Delsarte–Yudin bounds for 19 particles on the sphere S⁵ with the Hertzian repulsion max(0, 1 − r/1.4)^(5/2)

N = 19 classical particles lie on the unit sphere in ℝ⁶, and r is the chord between two. The energy E sums max(0, 1 − r/1.4)^(5/2) over all 171 pairs, and E₀ is its minimum. Particles may coincide.

Bounds are rounded outwards (lower ones down, upper ones up). Gaps and the slack on the trial come from the printed bounds, and shares of the slack are rounded so that they add up.

Write max(0, 1 − r/1.4)^(5/2) as f(t), with t = x·y = 1 − r²/2. The zonal polynomials of S⁵ are P₁ = t, P₂ = (6t² − 1)/5, P₃ = (8t³ − 3t)/5, P₄ = (80t⁴ − 48t² + 3)/35, P₅ = (24t⁵ − 20t³ + 3t)/7, … By the addition theorem, each structure factor S_k = 1 + (2/19) Σ_pairs P_k(t) is a sum of squares. For h = Σ c_k P_k,
E = 180.5 c₀ − 9.5 h(1) + Σ_pairs (f − h) + 9.5 Σ_(k≥1) c_k S_k,
so E₀ ≥ 180.5 c₀ − 9.5 h(1) if h ≤ f and c₁, c₂, … ≥ 0. Numerically f = 0.0193 + 0.0770 P₁ + 0.142 P₂ + 0.159 P₃ + 0.119 P₄ + 0.0677 P₅ + 0.0447 P₆ + 0.0429 P₇ + 0.0373 P₈ + … No coefficient with 1 ≤ k ≤ 20 is below −10⁻⁵.

Linear programs find h, and interval arithmetic proves h ≤ f. The dual optimum (uncertified) gives a particle w partners at each contact point t, and its first negative S_k shows the least degree worth trying next. Up to degree 1 nothing beats h = 0 noticeably.
degree | t (w) with w ≥ 0.01 | f(t) | lower bound | next S_k ≤ −0.002 (k ≤ 14) | seconds
2 | −1 (2.1), 0.069 (15.9) | 0, 0.0001 | 0.015 | S₃ = −1.7 | 0.07
3 | −0.583 (5.3), 0.167 (12.7) | 0, 0.002 | 0.2035 | – | 0.05

The best of 300 descents has, numerically, 5 kinds of site (8 + 4 + 4 + 2 + 1), with t from −0.74 to 0.291. Its S_k start 0.0057, 0.041, 0.060, 0.95, 2.1, 0.89, 0.37, 1.1. Its verified energy gives 0.2035 ≤ E₀ ≤ 0.2665. Relative to the upper bound, the gap is 94% at degree 2 and 24% at 3.

A short certificate is exactly
h = 0.0065 + 0.0272 P₁ + 0.0403 P₂ + 0.0284 P₃,
with h ≤ f proved on 18 subintervals. It has h(1) = 0.1024 against f(1) = 1, so E₀ ≥ 0.2004. Its slack on the trial is 0.0661. From unrounded values, the S_k supply 50.8% of that, including S₁ (2.3%), S₂ (23.9%) and S₃ (24.6%). The table shares out the rest, assigning the trial's pairs to the nearest local minimum of f − h.
t | P₁, P₂, P₃ | f | h | pairs | share of slack
−0.581 | −0.581, 0.205, 0.035 | 0 | −0.00005 | 54 | 17.8%
0.167 | 0.167, −0.167, −0.093 | 0.00170 | 0.00170 | 117 | 31.4%

The same h gives E₀ ≥ 0.00325N² − 0.0512N for every N.
N | lower | upper
17 | 0.0688 | 0.1644
18 | 0.1314 | 0.2157
19 | 0.2004 | 0.2665
20 | 0.2760 | 0.3127
21 | 0.358 | 0.473